Two-electron density-matrix bounds for HMgMg, (5e, 9o)

The model geometry is linear, with these bond lengths in Å: Mg1–Mg2 3.04; Mg2–H 1.73. H is the Coulomb Hamiltonian of 5 electrons in the 9 natural orbitals of a ²A₁ CASSCF/cc-pVDZ solution, with 10 inner orbitals (6 a₁, 2 b₁, 2 b₂) kept full. This finite model is defined by its integrals in double precision, and its lower bounds say nothing about the continuum.

Orbitals (C2v labels; main atomic weights):
1 (a₁): σ(Mg2–H); H 1s 66%, Mg2 3s 29%
2 (a₁): σ(Mg1–Mg2); Mg1 3s 67%, Mg2 3s 18%
3 (a₁): nonbonding σ; Mg1 3p 30%, Mg1 3s 30%, Mg2 3s 24%
4 (b₁), 5 (b₂): π(Mg1–Mg2); Mg1 3p 74%, Mg2 3p 14%, non-valence 12%
6 (a₁): σ*(Mg1–Mg2, Mg2–H); Mg1 3p 38%, Mg2 3s 27%, H 1s 18%
7 (a₁): σ*(Mg1–Mg2); Mg2 3p 61%, Mg1 3p 24%
8 (b₁), 9 (b₂): π*(Mg1–Mg2); Mg2 3p 47%, Mg1 3p 22%, non-valence 31%

The determinant Φ with occupations |221000000⟩ and unpaired spins up lies at −399.7586 hartree. E is H's lowest doublet eigenvalue, in millihartree (mEh) from there, and −E will be called the correlation energy. How closely does each positivity condition bound E, and what does it forbid?

Energy bounds are rounded outwards (lower ones down, upper ones up). The gaps and percentages that follow come from the printed numbers, and are rounded down where marked ≥.

⟨H⟩ is linear in the one- and two-electron density matrices (the moments), so its minimum under conditions that every state obeys is a lower bound, here certified in interval arithmetic. The minimizing moments are called the optimum. With annihilators a, occupations n = a†a and their total N, ⟨B†B⟩ ≥ 0 for any linear combination B of monomials aa (D), a†a† (Q) or a†a (G). For aaa (T1) or a†aa (T2), the three-electron terms cancel in ⟨B†B + BB†⟩ ≥ 0. With S_z = S = 1/2, the sum rules are ⟨X(N↑ − 3)⟩ = ⟨X(N↓ − 2)⟩ = ⟨XS₊⟩ = 0 for X = 1 or a†a. They fix 3 ↑↑, 6 ↑↓ and 1 ↓↓ electron pairs, and 15, 42 and 21 hole pairs. The 1,455 distinct moments fill blocks of these sizes.
operators | A₁ | A₂ | B₁ | B₂
D, Q, ΔS_z = 0 | 33 | 8 | 20 | 20
D, Q, ΔS_z = ±1 | 12 | 4 | 10 | 10
G, ΔS_z = 0 | 66 | 16 | 40 | 40
G, ΔS_z = ±1 | 33 | 8 | 20 | 20
T1, ΔS_z = ±1/2 | 100 | 60 | 82 | 82
T1, ΔS_z = ±3/2 | 20 | 20 | 22 | 22
T2, ΔS_z = ±1/2 | 345 | 180 | 264 | 264
T2, ΔS_z = ±3/2 | 100 | 60 | 82 | 82

H couples Φ by V = 54 mEh to a function with occupations |201200000⟩ that lies Δ = 383 above it, so those two alone reach about Δ/2 − √(V² + Δ²/4) = −7.5. Full CI (510 ²A₁ functions) gives a state Ψ with the leading weights |221000000⟩ 0.908, |201200000⟩ 0.014, |201020000⟩ 0.014, |211001000⟩ 0.012, |210100010⟩ 0.0092, |210010001⟩ 0.0092 and occupations 1.968, 1.887, 0.981, 0.041, 0.041, 0.039, 0.019, 0.013, 0.013. Ψ proves E ≤ −52.2662 and is numerically exact, so a lower bound's gap to that is its own slack. Among cheaper upper bounds, CISD (96 functions) gives −49.9, CISDT (276 functions) gives −51.07 and CISDTQ (456 functions) gives −52.245, with excitations counted by orbital occupations.

In the ladder, Pauli caps each spin orbital at one electron. An eigenvalue is the least value of a condition's mean square over B with coefficients of norm 1, and the last column has those below −10⁻⁵ of the next two conditions, at each optimum.
conditions | E ≥ | gap | gap over −E | seconds | eigenvalues
D | −1045 | 992.7338 | 1899% | 1.1 | Q −1.5, G −3.8
D+Pauli | −728 | 675.7338 | 1293% | 1.1 | Q −1.0, G −2.4
DQ | −108.7 | 56.4338 | 108% | 1.1 | G −0.25, T1 −0.18
DG | −55.02 | 2.7538 | 5.3% | 1.8 | Q −0.0080, T1 −0.0085
DQG | −54.70 | 2.4338 | 4.7% | 1.5 | T1 −0.0032, T2 −0.0081
DQG+T1 | −54.193 | 1.9268 | 3.7% | 2.7 | T2 −0.0045
DQG+T2 | −52.3079 | 0.0417 | 0.080% | 21 | T1 −0.00003
DQG+T1+T2 | −52.3038 | 0.0376 | 0.072% | 24 | –

D alone lets orbital 2 [σ(Mg1–Mg2)] hold 2.30 electrons, and Pauli closes 32% of the D gap.

The D+Pauli optimum violates Q, for example on orbital 1 [σ(Mg2–H)]. For B = a†₁↑a†₁↓, B†B = (1−n₁↑)(1−n₁↓) = 1 − n₁↑ − n₁↓ + n₁↑n₁↓ has the mean 0.013 in Ψ, but −0.842 in that optimum. In all, Q closes 92% of the D+Pauli gap. Imposing this inequality alone gives E ≥ −532, or 32% of the gain from Q.

The DQ optimum violates G, for example on orbitals 1 [σ(Mg2–H)] and 2 [σ(Mg1–Mg2)]. For B = a†₁↑a₂↑, B†B = (1−n₁↑)n₂↑ = n₂↑ − n₁↑n₂↑ has the mean 0.014 in Ψ, but −0.056 in that optimum. In all, G closes 96% of the DQ gap. Imposing this inequality alone gives E ≥ −108.5, or 0.4% of the gain from G. All of G on these 2 orbitals gives E ≥ −106.3, or 4.4% of that gain.

Q closes 12% of the DG gap. Its eigenvalue −0.0080 at that optimum belongs to B = 0.75 a†₁↑a†₁↓ + 0.45 a†₂↓a†₃↑ + 0.41 a†₂↑a†₂↓ + 0.12 a†₁↓a†₆↑ + …

The DQG optimum violates T1, for example on orbitals 1 [σ(Mg2–H)], 2 [σ(Mg1–Mg2)], 3 [nonbonding σ], 6 [σ*(Mg1–Mg2, Mg2–H)] and 7 [σ*(Mg1–Mg2)]. Take B₁ = a₆↑a₃↑a₂↑, B₂ = a₇↑a₃↑a₁↑ and B₃ = a₆↑a₃↑a₁↑ (braces are anticommutators).
rounded mean of | Ψ | DQG
{B₁†, B₁} = n₂↑n₃↑n₆↑ + (1−n₂↑)(1−n₃↑)(1−n₆↑) = 1 − n₂↑ − n₃↑ − n₆↑ + n₂↑n₃↑ + n₂↑n₆↑ + n₃↑n₆↑ | 0.0112 | 0.0106
{B₂†, B₂} = n₁↑n₃↑n₇↑ + (1−n₁↑)(1−n₃↑)(1−n₇↑) | 0.0030 | 0.0039
{B₃†, B₃} = n₁↑n₃↑n₆↑ + (1−n₁↑)(1−n₃↑)(1−n₆↑) | 0.0043 | 0.0020
{B₁†, B₂} = [n₃↑ + (1−n₃↑)]a†₂↑a†₆↑a₇↑a₁↑ = a†₂↑a†₆↑a₇↑a₁↑ | −0.0013 | −0.0012
{B₁†, B₃} = [n₃↑n₆↑ − (1−n₃↑)(1−n₆↑)]a†₂↑a₁↑ = −(1 − n₃↑ − n₆↑)a†₂↑a₁↑ | −0.0028 | −0.0021
{B₂†, B₃} = [n₁↑n₃↑ − (1−n₁↑)(1−n₃↑)]a†₇↑a₆↑ = −(1 − n₁↑ − n₃↑)a†₇↑a₆↑ | −0.0027 | −0.0029
For B = B₁ + 2B₂ + 3B₃, the last column gives ⟨B†B + BB†⟩ = 0.0106 + 4×0.0039 + 9×0.0020 − 4×0.0012 − 6×0.0021 − 12×0.0029 = −0.0080, against 0.0075 in Ψ. In all, T1 closes 21% of the DQG gap. Imposing this 3×3 block alone gains next to nothing. All of T1 on these 5 orbitals gives E ≥ −54.55, or 30% of the gain from T1.

The DQG optimum violates T2, for example on orbitals 1 [σ(Mg2–H)], 2 [σ(Mg1–Mg2)], 6 [σ*(Mg1–Mg2, Mg2–H)] and 7 [σ*(Mg1–Mg2)]. Take B₁ = a†₂↓a₆↑a₁↑ and B₂ = a†₂↓a₇↑a₁↑.
rounded mean of | Ψ | DQG
{B₁†, B₁} = n₁↑(1−n₂↓)n₆↑ + (1−n₁↑)n₂↓(1−n₆↑) = n₂↓ − n₁↑n₂↓ + n₁↑n₆↑ − n₂↓n₆↑ | 0.0137 | 0.0101
{B₂†, B₂} = n₁↑(1−n₂↓)n₇↑ + (1−n₁↑)n₂↓(1−n₇↑) | 0.0159 | 0.0093
{B₁†, B₂} = [n₁↑(1−n₂↓) − (1−n₁↑)n₂↓]a†₆↑a₇↑ = (n₁↑ − n₂↓)a†₆↑a₇↑ | −0.0135 | −0.0107
In the last column the cross term's size exceeds the Cauchy–Schwarz limit √(0.0101×0.0093) = 0.0097. For B = B₁ + B₂, ⟨B†B + BB†⟩ = 0.0101 + 0.0093 − 2×0.0107 = −0.0020, against 0.0026 in Ψ. In all, T2 closes 98% of the DQG gap. Imposing this 2×2 block alone gains next to nothing. All of T2 on these 4 orbitals gives E ≥ −54.59, or 4.6% of the gain from T2.

The DQG+T1 optimum violates T2, for example on orbitals 1 [σ(Mg2–H)], 2 [σ(Mg1–Mg2)] and 3 [nonbonding σ]. Take B₁ = a†₁↓a₂↑a₁↑ and B₂ = a†₁↓a₃↑a₁↑.
rounded mean of | Ψ | DQG+T1
{B₁†, B₁} = n₁↑(1−n₁↓)n₂↑ + (1−n₁↑)n₁↓(1−n₂↑) = n₁↓ − n₁↑n₁↓ + n₁↑n₂↑ − n₁↓n₂↑ | 0.0022 | 0.0012
{B₂†, B₂} = n₁↑(1−n₁↓)n₃↑ + (1−n₁↑)n₁↓(1−n₃↑) | 0.0018 | 0.0010
{B₁†, B₂} = [n₁↑(1−n₁↓) − (1−n₁↑)n₁↓]a†₂↑a₃↑ = (n₁↑ − n₁↓)a†₂↑a₃↑ | 0.0015 | 0.0018
In the last column the cross term's size exceeds the Cauchy–Schwarz limit √(0.0012×0.0010) = 0.0011. For B = B₁ − B₂, ⟨B†B + BB†⟩ = 0.0012 + 0.0010 − 2×0.0018 = −0.0014, against 0.0010 in Ψ. In all, T2 closes 98% of the DQG+T1 gap. Imposing this 2×2 block alone gives E ≥ −54.189, or 0.2% of the gain from T2. All of T2 on these 3 orbitals gives E ≥ −54.182, or 0.6% of that gain.

The optima's moments, here and above, are uncertified. In this selection, n with no arrow counts both spins, and S is an orbital's spin.
rounded mean of | Ψ | DQG+T1+T2 | DQG+T1 | DQG | DQ
n₁ | 1.968 | 1.968 | 1.964 | 1.964 | 1.821
n₂ | 1.887 | 1.887 | 1.880 | 1.880 | 1.705
n₃ | 0.981 | 0.980 | 0.977 | 0.978 | 0.771
n₄, n₅ | 0.041 | 0.041 | 0.045 | 0.045 | 0.210
n₆ | 0.039 | 0.039 | 0.040 | 0.041 | 0.102
n₇ | 0.019 | 0.019 | 0.019 | 0.019 | 0.045
n₈, n₉ | 0.013 | 0.013 | 0.015 | 0.015 | 0.068
a†₄↑a†₄↓a₂↓a₂↑ | −0.116 | −0.116 | −0.121 | −0.121 | −0.217
a†₆↑a†₆↓a₁↓a₁↑ | −0.080 | −0.080 | −0.080 | −0.082 | −0.091
a†₆↑a†₆↓a₂↓a₂↑ | −0.034 | −0.034 | −0.040 | −0.044 | −0.069
S₂·S₃ | −0.009 | −0.009 | −0.010 | −0.009 | 0.038
S₄·S₈ | −0.007 | −0.007 | −0.007 | −0.007 | 0.009

So −52.3038 ≤ E ≤ −52.2662. CISD provably holds at least 49.9/54.70 ≥ 91.2% of the correlation energy by DQG, and 49.9/52.3038 ≥ 95.4% by DQG+T1+T2.